Two fermions and an impurity in a one-dimensional trap

Two identical fermions A of mass 1 and an atom B of mass 4 move on a continuous line, each in a harmonic trap with ħ = ω = 1. Pairs repel by gδ(x − x′), with g(AB) = 1. E is the third level of even parity of the internal motion, without the centre of mass's ½.

Bounds are rounded outwards (lower ones down, upper ones up). Gaps come from the printed numbers.

In mass-scaled coordinates this is a plane oscillator, where a pair of reduced mass μ makes a δ line of strength γ = g√μ: 1√(4/5) = 0.89443 for AB. Each ordering fills a wedge of angle φ, with cos²φ = (1/2) × (4/5)/1² = 2/5 (50.768°) for AAB and cos²φ = (4/5) × (4/5)/4² = 1/25 (78.463°) for ABA. Free levels are 3, 5, 5, 7, 7, 7, 9, 9, …, and hard cores on all three pairs give 3 + 180°/50.768° in AAB, so 5 ≤ E ≤ 6.546.

In the free states with (3, 1) and (1, 3) quanta along and across AA, √π V = 2 × 0.89443 × [[39/125, 36/125], [36/125, 54/125]] ≈ [[0.558, 0.515], [0.515, 0.773]], with eigenvalues 0.139 and 1.192, so first order estimates 5 + 1.192/√π = 5.673.

Weinstein weakens each line by letting it act on only n Hermite modes. With G their free resolvent, each negative eigenvalue of 1/γ + G(ε) is a level lifted above ε. Take ε = 5.16 and the mode exp(−x²/2), which leaves 4.66 for the motion across. On one line G = Γ(−2.08)/2Γ(−1.58) = −1.2722. Between lines √π G = Σⱼ C(2j, j) 4⁻ʲ cos²ʲφ/(2j + 1 − ε):
AB and the other AB: −1/4.16 − (1/50)/2.16 − (3/5000)/0.16 + 2.00×10⁻⁵/1.84 + 7.00×10⁻⁷/3.84 + …, so the whole series gives G = −0.1430.
On the normalized difference of the AB modes, 1/γ + G = 1.1180 − 1.2722 + 0.1430 ≈ −0.011. Of three free levels under 5.16, two can stay, so E ≥ 5.16. At 5.21, 0.310 lifts zero of three, too few.

Rayleigh–Ritz with polynomials in each wedge's polar coordinates gives upper bounds. Gaps are relative to the shift from 5, about 0.515.
n | trial functions | lower | upper | gap | time
1 | hard cores | 5.16 | 6.55 | 270% | 40 ms
2 | hard cores | 5.17 | 6.55 | 268% | 40 ms
4 | 36 | 5.5150 | 5.5168 | 0.35% | 50 ms
8 | 78 | 5.5151567 | 5.5151602 | 0.00068% | 50 ms
16 | 170 | 5.51515985 | 5.51516005 | 3.9×10⁻⁵% | 80 ms
So 5.51515985 ≤ E ≤ 5.51516005.

The same methods enclose the other low levels of this symmetry.
level | free | bounds (lower at n = 8) | all cores hard
lowest | 3 | [3.557110, 3.557112] | 1 + 180°/50.768° ≈ 4.546 in AAB
second | 5 | [5.079043, 5.079044] | 1 + 360°/78.463° ≈ 5.588 in ABA
fourth | 7 | [7.068144, 7.068146] | 3 + 360°/78.463° ≈ 7.588 in ABA
fifth | 7 | [7.275329, 7.275330] | 1 + 360°/50.768° ≈ 8.091 in AAB
sixth | 7 | [7.486934, 7.486944] | 5 + 180°/50.768° ≈ 8.546 in AAB

Scaling all couplings:
g(AB) | lower at n = 16 | upper
0.1 | 5.0653818 | 5.0653819
0.5 | 5.2931239 | 5.2931241
2 | 5.8160559 | 5.8160567
10 | 6.3748690 | 6.3748709